Enclosing the natural occupation numbers of HPN⁻

HPN⁻ lies in the yz plane, with z pointing from P to N and H on the +y side. It has P–H = 1.63 Å, P–N = 1.55 Å and ∠HPN = 113°. Ĥ is the Coulomb Hamiltonian of 12 electrons (12 more are frozen) in 9 orbitals: 6a′² 7a′² 8a′² 9a′² 2a″² 10a′² of Hartree–Fock (RHF) in aug-cc-pVDZ, and the 3 virtual combinations closest to the STO-3G space. Its rounded integrals define a finite-basis problem, not the continuum one. Energies are in mEh, with totals counted from E(RHF) = −395.703 Eh. The Fock levels are 6a′ −853 (66% on N), 7a′ −458 (56% on P), 8a′ −272 (51% on N), 9a′ −213 (60% on N), 2a″ −161 (57% on P), 10a′ −92 (50% on N), 3a″ 424 (56% on N), 11a′ 574 (58% on P) and 12a′ 808 (62% on P). Percentages are uncertified weights of orbitals on atoms and, below, of vectors in excitations i → a of the RHF determinant (only the largest are listed).

ψ is the lowest of 1316 ¹A′ states (in Cs), and n₁ ≥ … ≥ n₉ are the eigenvalues of its spin-summed one-electron density matrix. Given sharp floors L under its energy and β under the next level, bound them from the energies E and occupations of trial states φ: the normalized Møller–Plesset wavefunctions through a given order. Bounds are rounded outwards. Widths are taken from the printed bounds; other table entries, intermediate steps and diagnostics use unrounded values.

As an exception, sums of occupations come from their rounded bounds. The margin (±) from Weyl's inequality is rounded up.

The second ¹A′ level (54% 2a″ → 3a″), rounded down, is β = 229. A verified Cholesky factorization of Ĥ − β plus a rank-one term proves that only ψ lies below it (this step needs the whole matrix, and is not timed below). A converged Temple bound gives L ≈ −91.886. By Eckart, the angle between φ and ψ has sin²θ ≤ (E − L)/(β − L). Half of any orbital's occupation is a probability, sin²α, and no measurement separates two states by more than their angle, so α moves by at most θ. By min–max this holds for each n_k.

Order 2 lies 2.3559 above L, so θ ≤ arcsin √(2.3559/320.886) < 0.08580. Its n₇ = 0.0622 has α = 0.1773, so ψ's lies between 2 sin²(0.1773 − θ) and 2 sin²(0.1773 + θ), in [0.016, 0.136]. Its n₆ = 1.9448 has α = 1.4039, so ψ's lies between 2 sin²(1.4039 − θ) and 2 sin²(1.4039 + θ), in [1.875, 1.987]. Weyl's inequality with the trace distance gives only n₇ = 0.0622 ± 0.172, which does not even prove it positive. The last column divides by the uncertified true n₇ = 0.0769.
φ | dimension | ms to find φ | E − L | θ ≤ | true θ (uncertified) | n₆ of φ | of ψ | n₇ of φ | of ψ | width/n₇
RHF | 1 | <0.1 | 91.9 | 0.565 | 0.29 | 2 | [1.427, 2] | 0 | [0, 0.573] | 7.5
order 1 | 106 | 2 | 11.4 | 0.190 | 0.12 | 1.9589 | [1.785, 2] | 0.0458 | [0, 0.225] | 2.9
order 2 | 891 | 4 | 2.36 | 0.0858 | 0.059 | 1.9448 | [1.875, 1.987] | 0.0622 | [0.016, 0.136] | 1.6
order 3 | 1316 | 6 | 0.587 | 0.0428 | 0.029 | 1.9373 | [1.904, 1.964] | 0.0706 | [0.042, 0.106] | 0.83
order 4 | 1316 | 8 | 0.154 | 0.0220 | 0.014 | 1.9343 | [1.917, 1.950] | 0.0738 | [0.058, 0.092] | 0.44
order 6 | 1316 | 12 | 0.0108 | 0.00581 | 0.0035 | 1.9318 | [1.9275, 1.9360] | 0.0764 | [0.0719, 0.0809] | 0.12
order 8 | 1316 | 17 | 0.000728 | 0.00151 | 0.00081 | 1.9313 | [1.9302, 1.9325] | 0.0768 | [0.0756, 0.0781] | 0.033

With order 8's θ ≤ 0.00151:
occupation | φ's natural orbital | in φ | α | in ψ
n₁ | 73% 6a′ | 1.9964 | 1.5281 | [1.99609, 1.99661]
n₂ | 72% 7a′ | 1.9926 | 1.5099 | [1.99222, 1.99296]
n₃ | 55% 8a′ | 1.9833 | 1.4793 | [1.9827, 1.9839]
n₄ | 59% 10a′ | 1.9760 | 1.4611 | [1.9753, 1.9767]
n₅ | 38% 9a′ | 1.9719 | 1.4519 | [1.9711, 1.9726]
n₆ | 100% 2a″ | 1.9313 | 1.3844 | [1.9302, 1.9325]
n₇ | 100% 3a″ | 0.0768 | 0.1973 | [0.0756, 0.0781]
n₈ | 98% 11a′ | 0.0437 | 0.1484 | [0.0428, 0.0446]
n₉ | 98% 12a′ | 0.0280 | 0.1185 | [0.0272, 0.0287]

The weak occupations, from n₇ on, add up to [0.1456, 0.1514], while 12 less the others gives [0.1447, 0.1524]. Between 0.02 and 1.98, a common rule for choosing active orbitals, lie n₄ to n₉, and provably no others. Lowering L by 0.1 would widen n₇ to [0.063, 0.092], by 1 to [0.039, 0.126] and by 10 to [0.001, 0.265].

Varying P–N, with new orbitals, order 8 gives:
P–N | E − L | β − L | θ ≤ | n₆ of φ | of ψ | n₇ of φ | of ψ
1.30 Å | 3.57×10⁻⁵ | 411 | 0.000295 | 1.9550 (2a″) | [1.95481, 1.95517] | 0.0518 (3a″) | [0.05161, 0.05200]
1.55 Å | 0.000728 | 321 | 0.00151 | 1.9313 (2a″) | [1.9302, 1.9325] | 0.0768 (3a″) | [0.0756, 0.0781]
1.80 Å | 0.00869 | 241 | 0.00601 | 1.9071 (2a″) | [1.901, 1.913] | 0.1040 (3a″) | [0.098, 0.110]
2.10 Å | 0.126 | 149 | 0.0291 | 1.8837 (2a″) | [1.855, 1.910] | 0.1354 (3a″) | [0.107, 0.167]
2.50 Å | 6.74 | 69 | 0.319 | 1.8828 (10a′) | [1.429, 2] | 0.1235 (11a′) | [0, 0.583]

So n₇ rises at each step up to 1.80 Å.